Is the CCSD density matrix that of any state? Triazene (H₂NNNH) with N1–N2 at 2.6 Å, (8e, 8o)

The model geometry is planar Cs, with these bond lengths in Å: N1–N2 1.32; N2–N3 1.24; N1–H1 1.02; N1–H2 1.01; N3–H3 1.04. Angles: N3–N2–N1 120°, H1–N1–N2 122°, H2–N1–N2 117°, H3–N3–N2 112°. Dihedrals: N3–N2–N1–H1 0°, H3–N3–N2–N1 0°. From there N1–N2 is set to 2.6 Å, the pieces moving rigidly. H is the Coulomb Hamiltonian of 8 electrons in the 8 natural orbitals of a ¹A′ CASSCF/cc-pVDZ solution, with 8 inner orbitals (7 a′, 1 a″) kept full. This finite model is defined by its integrals in double precision, and its lower bounds say nothing about the continuum.

Orbitals (Cs labels; main atomic weights):
1 (a′): σ(N1–H1); N1 2p 42%, H1 1s 36%
2 (a′): σ(N2–N3); N2 2p 47%, N3 2p 46%
3 (a″): π(N2–N3); N3 2p 53%, N2 2p 47%
4 (a′): σ(N1–N2); N1 2p 43%, N2 2p 42%
5 (a′): σ*(N1–N2); N2 2p 44%, N1 2p 38%
6 (a″): π*(N2–N3); N2 2p 52%, N3 2p 47%
7 (a′): σ*(N2–N3); N2 2p 35%, N3 2p 32%, N3 2s 16%
8 (a′): σ*(N1–H1); H1 1s 58%, N1 2p 28%

The determinant Φ with occupations |22220000⟩ lies at −164.7867 hartree. E is H's lowest singlet eigenvalue, in millihartree (mEh) from there, and −E will be called the correlation energy. Which positivity conditions do the CCSD moments break, and does that take the CCSD energy below E?

Energy bounds are rounded outwards (lower ones down, upper ones up), and the Hartree–Fock, MP2, CCSD and CCSD(T) energies towards E. The bounds' gaps, and the percentages that follow, come from the printed numbers.

⟨H⟩ is linear in the one- and two-electron density matrices (the moments), so its minimum under conditions that every state obeys is a lower bound, here certified in interval arithmetic. The minimizing moments are called the optimum. With annihilators a, occupations n = a†a and their total N, ⟨B†B⟩ ≥ 0 for any linear combination B of monomials aa (D), a†a† (Q) or a†a (G). For aaa (T1) or a†aa (T2), the three-electron terms cancel in ⟨B†B + BB†⟩ ≥ 0. The moments are spin-invariant, and obey the sum rules ⟨X(N − 8)⟩ = ⟨XS_z⟩ = 0 for X = 1 or a†a.

Full CI (924 ¹A′ functions) gives a state Ψ with the leading weights |22220000⟩ 0.669, |22202000⟩ 0.263, |22020200⟩ 0.025, |22002200⟩ 0.010, |21120110⟩ 0.0086, |02220002⟩ 0.0048. Ψ proves E ≤ −242.743 and is numerically exact, so a lower bound's gap to that is its own slack. MP2, CCSD (iterated from the CISD amplitudes) and CCSD(T) are floating-point values for the same H, on the restricted Hartree–Fock solution that Φ relaxes to. Its HOMO–LUMO gap is 0.32 hartree. In mEh from Φ, it lies at −4.771, MP2 at −169.706, CCSD at −241.115 and CCSD(T) at −243.257.

The CCSD moments are symmetrized matrix elements between its left (Λ) and right states. They obey the sum rules and give its energy, but since the two states differ, squares need not be positive. Like the optima, they are uncertified. In this selection, n with no arrow counts both spins, and S is an orbital's spin.
rounded mean of | Ψ | CCSD | DQG+T1+T2 | DQG
n₁ | 1.983 | 1.984 | 1.983 | 1.981
n₂ | 1.976 | 1.977 | 1.975 | 1.972
n₃ | 1.909 | 1.907 | 1.909 | 1.895
n₄ | 1.433 | 1.432 | 1.434 | 1.436
n₅ | 0.567 | 0.568 | 0.567 | 0.564
n₆ | 0.090 | 0.092 | 0.091 | 0.106
n₇ | 0.024 | 0.023 | 0.025 | 0.027
n₈ | 0.017 | 0.016 | 0.017 | 0.019
a†₅↑a†₅↓a₄↓a₄↑ | −0.446 | −0.446 | −0.446 | −0.446
a†₆↑a†₆↓a₃↓a₃↑ | −0.185 | −0.187 | −0.185 | −0.197
a†₈↑a†₈↓a₁↓a₁↑ | −0.085 | −0.084 | −0.085 | −0.087
S₂·S₇ | −0.008 | −0.007 | −0.008 | −0.008
S₃·S₆ | −0.007 | −0.006 | −0.007 | −0.004

An eigenvalue is the least value of a condition's mean square over B with coefficients of norm 1. For the CCSD moments:
condition | eigenvalue | its operator B
D | −0.0012 | 0.70 a₆↓a₅↑ − 0.70 a₆↑a₅↓ + …
Q | −0.0012 | 0.70 a†₃↑a†₄↓ − 0.70 a†₃↓a†₄↑ + …
G | −0.0024 | 0.55 a†₃↑a₆↑ − 0.55 a†₃↓a₆↓ + 0.37 a†₄↑a₅↑ − 0.37 a†₄↓a₅↓ − 0.20 a†₅↑a₄↑ + …
T1 | −0.00022 | 0.50 a₅↑a₄↓a₄↑ − 0.37 a₈↑a₄↓a₄↑ + 0.33 a₈↑a₄↓a₁↑ − 0.28 a₈↑a₄↑a₁↓ − 0.24 a₅↑a₄↓a₁↑ + …
T2 | −0.0092 | 0.57 a†₄↓a₅↓a₅↑ − 0.46 n₅↑a₄↑ − 0.46 n₅↓a₄↑ + 0.34 n₄↓a₄↑ − 0.17 n₆↓a₄↑ + …

CCSD violates D, for example on orbitals 3 [π(N2–N3)], 4 [σ(N1–N2)], 5 [σ*(N1–N2)] and 6 [π*(N2–N3)]. Take B₁ = a₄↓a₃↑, B₂ = a₄↑a₃↓ and B₃ = a₆↓a₅↑.
rounded mean of | Ψ | CCSD
B₁†B₁ = n₃↑n₄↓ | 0.6856 | 0.6728
B₂†B₂ = n₃↓n₄↑ | 0.6856 | 0.6728
B₃†B₃ = n₅↑n₆↓ | 0.0144 | 0.0030
B₁†B₂ = a†₃↑a†₄↓a₄↑a₃↓ | −0.0020 | −0.0027
B₁†B₃ = a†₃↑a†₄↓a₆↓a₅↑ | 0.0352 | 0.0434
B₂†B₃ = a†₃↓a†₄↑a₆↓a₅↑ | −0.0257 | −0.0246
For B = B₁ − B₂ − 19B₃, the last column gives ⟨B†B⟩ = 0.6728 + 0.6728 + 361×0.0030 + 2×0.0027 − 38×0.0434 − 38×0.0246 = −0.1500, against 4.2594 in Ψ.

CCSD violates Q, for example on orbitals 3 [π(N2–N3)], 4 [σ(N1–N2)], 5 [σ*(N1–N2)] and 6 [π*(N2–N3)]. Take B₁ = a†₅↑a†₆↓, B₂ = a†₅↓a†₆↑ and B₃ = a†₃↑a†₄↓.
rounded mean of | Ψ | CCSD
B₁†B₁ = (1−n₅↑)(1−n₆↓) = 1 − n₅↑ − n₆↓ + n₅↑n₆↓ | 0.6855 | 0.6728
B₂†B₂ = (1−n₅↓)(1−n₆↑) = 1 − n₅↓ − n₆↑ + n₅↓n₆↑ | 0.6855 | 0.6728
B₃†B₃ = (1−n₃↑)(1−n₄↓) = 1 − n₃↑ − n₄↓ + n₃↑n₄↓ | 0.0144 | 0.0030
B₁†B₂ = a₆↓a₅↑a†₅↓a†₆↑ = a†₅↓a†₆↑a₆↓a₅↑ | −0.0021 | −0.0028
B₁†B₃ = a₆↓a₅↑a†₃↑a†₄↓ = a†₃↑a†₄↓a₆↓a₅↑ | 0.0352 | 0.0434
B₂†B₃ = a₆↑a₅↓a†₃↑a†₄↓ = a†₃↑a†₄↓a₆↑a₅↓ | −0.0257 | −0.0246
For B = B₁ − B₂ − 19B₃, the last column gives ⟨B†B⟩ = 0.6728 + 0.6728 + 361×0.0030 + 2×0.0028 − 38×0.0434 − 38×0.0246 = −0.1498, against 4.2594 in Ψ.

CCSD violates G, for example on orbitals 3 [π(N2–N3)], 4 [σ(N1–N2)], 5 [σ*(N1–N2)] and 6 [π*(N2–N3)]. Take B₁ = a†₅↓a₃↓ and B₂ = a†₄↑a₆↑.
rounded mean of | Ψ | CCSD
B₁†B₁ = n₃↓(1−n₅↓) = n₃↓ − n₃↓n₅↓ | 0.68480 | 0.67224
B₂†B₂ = (1−n₄↑)n₆↑ = n₆↑ − n₄↑n₆↑ | 0.01373 | 0.00251
B₁†B₂ = a†₃↓a₅↓a†₄↑a₆↑ = a†₃↓a†₄↑a₆↑a₅↓ | 0.03519 | 0.04343
In the last column the cross term's size exceeds the Cauchy–Schwarz limit √(0.67224×0.00251) = 0.04108. For B = B₁ − 13B₂, ⟨B†B⟩ = 0.67224 + 169×0.00251 − 26×0.04343 = −0.03275, against 2.09023 in Ψ.

CCSD violates T1, for example on orbitals 1 [σ(N1–H1)], 4 [σ(N1–N2)], 5 [σ*(N1–N2)] and 8 [σ*(N1–H1)]. Take B₁ = a₄↓a₄↑a₁↑, B₂ = a₅↓a₅↑a₁↑, B₃ = a₈↑a₅↓a₁↑ and B₄ = a₅↓a₅↑a₄↑ (braces are anticommutators).
rounded mean of | Ψ | CCSD
{B₁†, B₁} = n₁↑n₄↑n₄↓ + (1−n₁↑)(1−n₄↑)(1−n₄↓) = 1 − n₁↑ − n₄↑ − n₄↓ + n₁↑n₄↑ + n₁↑n₄↓ + n₄↑n₄↓ | 0.709862 | 0.704271
{B₂†, B₂} = n₁↑n₅↑n₅↓ + (1−n₁↑)(1−n₅↑)(1−n₅↓) | 0.283209 | 0.287023
{B₃†, B₃} = n₁↑n₅↓n₈↑ + (1−n₁↑)(1−n₅↓)(1−n₈↑) | 0.000404 | 0.000281
{B₄†, B₄} = n₄↑n₅↑n₅↓ + (1−n₄↑)(1−n₅↑)(1−n₅↓) | 0.000465 | 0.000265
{B₁†, B₂} = [n₁↑ + (1−n₁↑)]a†₄↑a†₄↓a₅↓a₅↑ = a†₄↑a†₄↓a₅↓a₅↑ | −0.446462 | −0.446287
{B₁†, B₃} = [n₁↑ + (1−n₁↑)]a†₄↑a†₄↓a₈↑a₅↓ = a†₄↑a†₄↓a₈↑a₅↓ | −0.002119 | −0.002167
{B₁†, B₄} = −[n₄↑ + (1−n₄↑)]a†₁↑a†₄↓a₅↓a₅↑ = −a†₁↑a†₄↓a₅↓a₅↑ | 0.002135 | 0.002201
{B₂†, B₃} = −[n₁↑n₅↓ − (1−n₁↑)(1−n₅↓)]a†₅↑a₈↑ = (1 − n₁↑ − n₅↓)a†₅↑a₈↑ | 0.001868 | 0.002269
{B₂†, B₄} = [n₅↑n₅↓ − (1−n₅↑)(1−n₅↓)]a†₁↑a₄↑ = −(1 − n₅↑ − n₅↓)a†₁↑a₄↑ | −0.002020 | −0.002456
{B₃†, B₄} = −[n₅↓ + (1−n₅↓)]a†₁↑a†₈↑a₅↑a₄↑ = −a†₁↑a†₈↑a₅↑a₄↑ | −0.000078 | −0.000146
For B = 5B₁ + 8B₂ − 12B₃ + 21B₄, the last column gives ⟨B†B + BB†⟩ = 25×0.704271 + 64×0.287023 + 144×0.000281 + 441×0.000265 − 80×0.446287 + 120×0.002167 + 210×0.002201 − 192×0.002269 − 336×0.002456 + 504×0.000146 = −0.034414, against 0.122773 in Ψ.

CCSD violates T2, for example on orbitals 3 [π(N2–N3)], 4 [σ(N1–N2)] and 5 [σ*(N1–N2)]. Take B₁ = a†₄↓a₅↓a₅↑, B₂ = n₃↑a₄↑, B₃ = n₅↑a₄↑ and B₄ = n₅↓a₄↑, with {B₁†, B₂} = 0.
rounded mean of | Ψ | CCSD
{B₁†, B₁} = (1−n₄↓)n₅↑n₅↓ + n₄↓(1−n₅↑)(1−n₅↓) = n₄↓ − n₄↓n₅↑ − n₄↓n₅↓ + n₅↑n₅↓ | 0.9927 | 0.9910
{B₂†, B₂} = n₃↑n₄↑ + n₃↑(1−n₄↑) | 0.9547 | 0.9537
{B₃†, B₃} = n₄↑n₅↑ + (1−n₄↑)n₅↑ | 0.2837 | 0.2840
{B₄†, B₄} = n₄↑n₅↓ + (1−n₄↑)n₅↓ | 0.2837 | 0.2840
{B₁†, B₃} = a†₅↑a₅↑a₄↑a†₅↑a†₅↓a₄↓ = −a†₅↑a†₅↓a₄↓a₄↑ | 0.4465 | 0.4463
{B₁†, B₄} = a†₅↓a₅↓a₄↑a†₅↑a†₅↓a₄↓ = −a†₅↑a†₅↓a₄↓a₄↑ | 0.4465 | 0.4463
{B₂†, B₃} = n₃↑n₄↑n₅↑ + n₃↑(1−n₄↑)n₅↑ = n₃↑n₅↑ | 0.2699 | 0.2814
{B₂†, B₄} = n₃↑n₄↑n₅↓ + n₃↑(1−n₄↑)n₅↓ = n₃↑n₅↓ | 0.2707 | 0.2833
{B₃†, B₄} = n₄↑n₅↑n₅↓ + (1−n₄↑)n₅↑n₅↓ = n₅↑n₅↓ | 0.2803 | 0.2796
For B = 3B₁ + 2B₂ − 3B₃ − 4B₄, the last column gives ⟨B†B + BB†⟩ = 9×0.9910 + 4×0.9537 + 9×0.2840 + 16×0.2840 − 18×0.4463 − 24×0.4463 − 12×0.2814 − 16×0.2833 + 24×0.2796 = −0.1100, against 0.2498 in Ψ.

The lower bounds L are:
conditions | L | gap over −E | seconds
DQ | −1548.755 | 538% | 0.2
DQG | −251.391 | 3.6% | 0.3
DQG+T1 | −245.500 | 1.1% | 0.7
DQG+T1+T2 | −243.177 | 0.18% | 5.4
Each comes with an identity ⟨H⟩ − L = a sum of squares, which holds for any moments that obey the sum rules. Split by condition, the certificates found give, in mEh:
certificate | moments | D | Q | G | T1 | T2 | rounding | ⟨H⟩ − L
DQ | Ψ | 640.280 | 665.731 | – | – | – | 0.001 | 1306.012
DQ | CCSD | 642.407 | 665.234 | – | – | – | −0.001 | 1307.640
DQG | Ψ | 1.711 | 0.355 | 6.580 | – | – | 0.002 | 8.648
DQG | CCSD | 1.393 | 0.292 | 8.590 | – | – | 0.001 | 10.276
DQG+T1 | Ψ | 0.260 | 0.168 | 1.581 | 0.747 | – | 0.001 | 2.757
DQG+T1 | CCSD | 0.038 | −0.022 | 3.605 | 0.764 | – | 0.000 | 4.385
DQG+T1+T2 | Ψ | 0.012 | 0.007 | 0.155 | 0.004 | 0.255 | 0.001 | 0.434
DQG+T1+T2 | CCSD | 0.004 | 0.005 | 0.712 | 0.081 | 1.261 | −0.001 | 2.062

CCSD is at least 1.628 mEh above E (about 0.67% of −E), although no state has its moments. Only DQG+T1+T2 shows that CCSD(T) is below E, and puts it at least 0.080 mEh below (about 0.033% of −E). MP2 is at least 73.037 mEh above E (about 30% of −E).